Three electrons in a triple well, in one dimension

Three electrons (ħ = m = 1) move in the continuum on the whole line, in the potential v(x) = −6 exp(−(x + 2.5)²) − 6 exp(−x²) − 6 exp(−(x − 2.5)²). They have the softened Coulomb repulsion w(r) = 1/√(r² + 0.25). E is the lowest doublet, and E′ the lowest quartet.

Bounds, including those on v and orbital energies, are rounded outwards (lower ones down, upper ones up). Gaps come from the printed numbers.

Cutting the line at ±6 with Neumann conditions can only lower E, and v ≥ −0.001 outside. With one, two or three electrons out there, their repulsion dropped and the rest bounded as below, the energy is at least −8.879 − 0.001 = −8.880, −4.641 − 2 × 0.001 = −4.643 or −3 × 0.001 = −0.003. So a lower bound for |x| < 6 holds on the whole line, up to −8.880.

Inside the cuts, orbitals 1 to 5 have energies of at least −4.641, −4.524, −4.452, −2.526, −2.037. Dropping w gives E ≥ −2 × 4.641 − 4.524 = −13.806.

A preliminary trial state gives E ≤ −12.58. Bazley's inequality w ≥ P[P(w + c)⁻¹P]⁻¹P − c holds for any projection P and shift c > 0. If P keeps the orbital products with energy under the cutoff −12.58 + 3c, all others stay at or above −12.58, and a finite matrix gives the bound. Projected singly, the pairs in the orbitals (1,1,2), even or odd under exchange, would trade means for harmonic means:
pair | number | ⟨w⟩ | 1/⟨1/(w + 0.3)⟩ − 0.3
(1,1) even | 1 | 0.921 | 0.663
(1,2) odd | 1.5 | 0.568 − 0.217 ≈ 0.351 | 0.322
(1,2) even | 0.5 | 0.568 + 0.217 ≈ 0.785 | 0.588
First order is about −13.806 + 0.921 + 1.5 × 0.351 + 0.5 × 0.785 ≈ −11.966. The cutoff −11.68 keeps eleven doublets and gives −12.610. The best trial state's main configurations in the first eight orbitals have these uncertified weights.
orbitals | energy | in that matrix's lowest state | in the best trial state
(1,1,2) | −2 × 4.641 − 4.524 = −13.806 | 0.4581 | 0.4596
(1,2,3) | −4.641 − 4.524 − 4.452 = −13.617 | 0.3229 | 0.3252
(2,3,3) | −4.524 − 2 × 4.452 = −13.428 | 0.2180 | 0.2103
(1,2,5) | −4.641 − 4.524 − 2.037 = −11.202 | left out | 0.0015
(1,1,4) | −2 × 4.641 − 2.526 = −11.808 | 0.0010 | 0.0012
(1,3,4) | −4.641 − 4.452 − 2.526 = −11.619 | left out | 0.0009
(3,3,4) | −2 × 4.452 − 2.526 = −11.430 | left out | 0.0006
all others | – | under 0.0005 | 0.0007

Rayleigh–Ritz with walls at ±6 gives upper bounds, and gaps are relative to w's effect, 1.22.
c | cutoff | Neumann states | lower | upper | gap | time
0.3 | −11.68 | 11 | −12.610 | −12.573 | 3.0% | 60 ms
1 | −9.58 | 39 | −12.5867 | −12.5836 | 0.25% | 70 ms
2 | −6.58 | 149 | −12.58504 | −12.58478 | 0.021% | 0.11 s
3 | −3.58 | 361 | −12.584919 | −12.584837 | 0.0067% | 0.18 s
5 | 2.42 | 1062 | −12.584876 | −12.584854 | 0.0018% | 0.80 s
So −12.584876 ≤ E ≤ −12.584854. Removing electrons in turn (the least spin is lowest, by Lieb–Mattis) leaves two electrons in [−8.87873, −8.87872], costing 3.706124 to 3.706156, then one electron in [−4.64011, −4.64010], costing 4.23861 to 4.23863.

The same method encloses the other state.
state | bound without w (inside the cuts) | main orbitals and weight | lower | upper | minus E
lowest quartet | −13.617 | (1,2,3), over 99% | −12.5632903 | −12.5632843 | [0.0215637, 0.0215917]

Other repulsions give:
w | E | E′ − E
0.1/√(r² + 0.25) | [−13.63541, −13.63535] | [0.12597, 0.12604]
0.25/√(r² + 0.25) | [−13.42738, −13.42727] | [0.07685, 0.07697]
0.5/√(r² + 0.25) | [−13.13062, −13.13049] | [0.04381, 0.04395]
1.5/√(r² + 0.25) | [−12.05791, −12.05785] | [0.01299, 0.01308]